Weighted cluster bounds for the symmetric periodic Anderson model on the ladder with unequal legs at n = 2

Spin-½ electrons move on an infinite one-dimensional lattice with sites A and B in each cell. Each site i also has a second orbital, labelled i′. Each cell's bonds, with the far end's cell offset in brackets, are of three types:
  α (one leg): A–A(1), with t = 1
  β (the other leg): B–B(1), with t = 0.5
  γ (rungs): A–B, with t = 0.5
Each site has three bonds.

  H = −Σ_bonds t T_ij + Σ_sites [(U₂/2) q_i′² − v T_ii′],

with T_ij = Σ_σ (c†_iσ c_jσ + h.c.) and q_i = n_i − 1. Here U₂ = 4 and v = 1.5. There are n = 2 electrons per site, or 4 per cell, and e is the ground-state energy per site. How well do clusters of 2 to 4 sites, and stars, bound e from below?

Bounds are rounded outwards (lower ones down, upper ones up), and levels are rounded down unless marked “about”. Unless stated otherwise, gaps and percentages come from the printed numbers.

Single bonds. Sharing each site's terms equally among its bonds writes H as a sum of two-site operators h.
  α, 1 per cell (1 = A, 2 = A): h = −T_12 − 0.5(T_11′ + T_22′) + (2/3)(q_1′² + q_2′²). With N = 0 to 8 electrons the lowest levels are 4/3, 0.5 − (1/6)√10 ≥ −0.0271, −1.3485, −2.0508, −2.4144, −2.0508, −1.3485, 0.5 − (1/6)√10 ≥ −0.0271 and 4/3.
  β, 1 per cell (1 = B, 2 = B): h = −0.5(T_11′ + T_12 + T_22′) + (2/3)(q_1′² + q_2′²). The levels are 4/3, 0.75 − (1/12)√37 ≥ 0.2431, −0.7661, −1.4065, −1.7123, −1.4065, −0.7661, 0.75 − (1/12)√37 ≥ 0.2431 and 4/3.
  γ, 1 per cell (1 = A, 2 = B): the same h as β.
The minima add, so e ≥ [−2.4144 − 1.7123 − 1.7123]/2 = −2.9195.

Stars. Give each site its own terms and half of each of its bonds. Its neighbours then enter through a single orbital 2, with hopping ½√(Σt²).
  A: Σt² = 2 × 1² + 0.5², so h = −0.75 T_12 − 1.5 T_11′ + 2 q_1′², with lowest levels 2, −0.8487, −2.5088, −2.5936, −2.5088, −0.8487 and 2 for N = 0 to 6.
  B: Σt² = 3 × 0.5², so h = −√0.1875 T_12 − 1.5 T_11′ + 2 q_1′², with lowest levels 2, −0.8179, −2.2898, −2.3031, −2.2898, −0.8179 and 2 for N = 0 to 6.
So e ≥ [−2.5936 − 2.3031]/2 ≥ −2.4484.

Upper bounds come from trial states. Uncorrelated sites, filled at random so as to minimize just the on-site terms, have energy about −2.1623. A Hartree–Fock state in a doubled cell (local spins up to 0.20 per orbital, hardly any net spin) gives e ≤ −2.2359. Matrix-product states of bond dimension 16, 40 and 100 give e ≤ −2.3481, −2.4120 and −2.4151. A gap is the distance from a lower bound to −2.4151, relative to the energy −2.1623 + 2.4151 = 0.2528 gained over the uncorrelated sites.

Anderson's clusters. Averaging a ground state over the lattice's symmetries keeps its energy and gives equivalent terms equal means. So if a cluster operator h has the same total coefficient, for each type of term, as one cell of H, then 2e = ⟨h⟩, which is at least the lowest level λ of h over all sectors of particle number and Sᶻ. Particle–hole symmetry makes a chemical potential unnecessary. A cluster's means refer to the lowest state of h, or to a mixture if there are several. Several clusters (I, II, …) may share h, and then their λ add. In equal sharing, each of them counts once for every symmetric copy that it has per cell. The table gives the lower bound on e when each total is shared equally, and when the shares are optimized. Sites are named by position, so B1 is site B of cell 1.
row | sites | shape | bonds | largest sector | equal weights | optimized | gap | seconds
(a) | A0 B0 A1; A0 B0 B1 | path; path | 1α 1γ; 1β 1γ | 400 | −2.8351 | −2.6533 | 94% | 1
(b) | A0 B0 A1 B1 | 4-ring | 1α 1β 2γ | 4900 | −2.6352 | −2.6352 | 87% | 4
No row reaches the star bound.

Number the sites as listed, from 1. Row (a) has bonds α 13, γ 12 in I and β 23, γ 12 in II. In its certificate, h is the sum over rows of the coefficient times the average of the operators.
operators | equal share | mean at equal shares (uncertified) | optimized coefficient, rounded
T_ii′ on A, total −1.5:
  I: T_11′ | 1/3 | 0.99 | −1.3
  I: T_33′ | 1/3 | 1.02 | −0.2
  II: T_11′ | 1/3 | 1.83 | 0
T_ii′ on B, total −1.5:
  I: T_22′ | 1/3 | 1.86 | 0
  II: T_22′ | 1/3 | 1.52 | −1.45
  II: T_33′ | 1/3 | 1.58 | −0.05
T_ij on γ bonds, total −0.5:
  I: T_12 | 1/2 | 0.34 | −0.25
  II: T_12 | 1/2 | 0.47 | −0.25
q_i′² on A, total 2:
  I: q_1′² | 1/3 | 0.17 | 1.84
  I: q_3′² | 1/3 | 0.18 | 0.16
  II: q_1′² | 1/3 | 0.33 | 0
q_i′² on B, total 2:
  I: q_2′² | 1/3 | 0.34 | 0
  II: q_2′² | 1/3 | 0.29 | 1.96
  II: q_3′² | 1/3 | 0.29 | 0.04
The terms that leave no choice add −T_13 on I; −0.5 T_23 on II.
With 0, 1, 2, … electrons the lowest levels are about 2.00, −0.61, −2.34, −2.71, −2.915, −2.916, −2.916, −2.916, −2.915, −2.71, −2.34, −0.61, 2.00 on I; 2.00, −0.76, −2.25, −2.33, −2.389, −2.391, −2.391, −2.391, −2.389, −2.33, −2.25, −0.76, 2.00 on II. The proved minima give e ≥ [−2.9164 − 2.3911]/2 ≥ −2.6538. A separate certificate, not shown, has less rounded coefficients, and its own minima over all particle numbers give −2.6533. Equal weights let ⟨T_11′⟩ in II exceed ⟨T_11′⟩ in I by 0.84, and the optimum brings both to about 1.32.

Reweighting (a) gains 0.1818, or 43% of its gap at equal weights. By the unrounded bounds of separate runs, reweighting only T_ii′ with T_ij gives 55% of that gain and only q_i′² gives 11%.

The gap 0.2382 of (a) splits among the terms of H by the difference of their uncertified means:
term | coefficient per site | mean in the bound | in the best trial state | part of the gap
T_ii′ on A | −0.75 | 1.3241 | 1.6354 | −0.2335
T_ii′ on B | −0.75 | 1.7096 | 1.8087 | −0.0743
T_ij on α bonds | −0.5 | 1.3246 | 0.6295 | 0.3476
T_ij on β bonds | −0.25 | 0.7298 | 0.3336 | 0.0991
T_ij on γ bonds | −0.25 | 0.3797 | 0.2997 | 0.0200
q_i′² on A | 1 | 0.2449 | 0.3086 | 0.0637
q_i′² on B | 1 | 0.3168 | 0.3324 | 0.0156

Result: −2.4484 ≤ e ≤ −2.4151, a gap of 13%. The lower bound comes from the stars, as worked above. The best mean-field energy found, −2.2359, is too high by 0.1792 to 0.2125.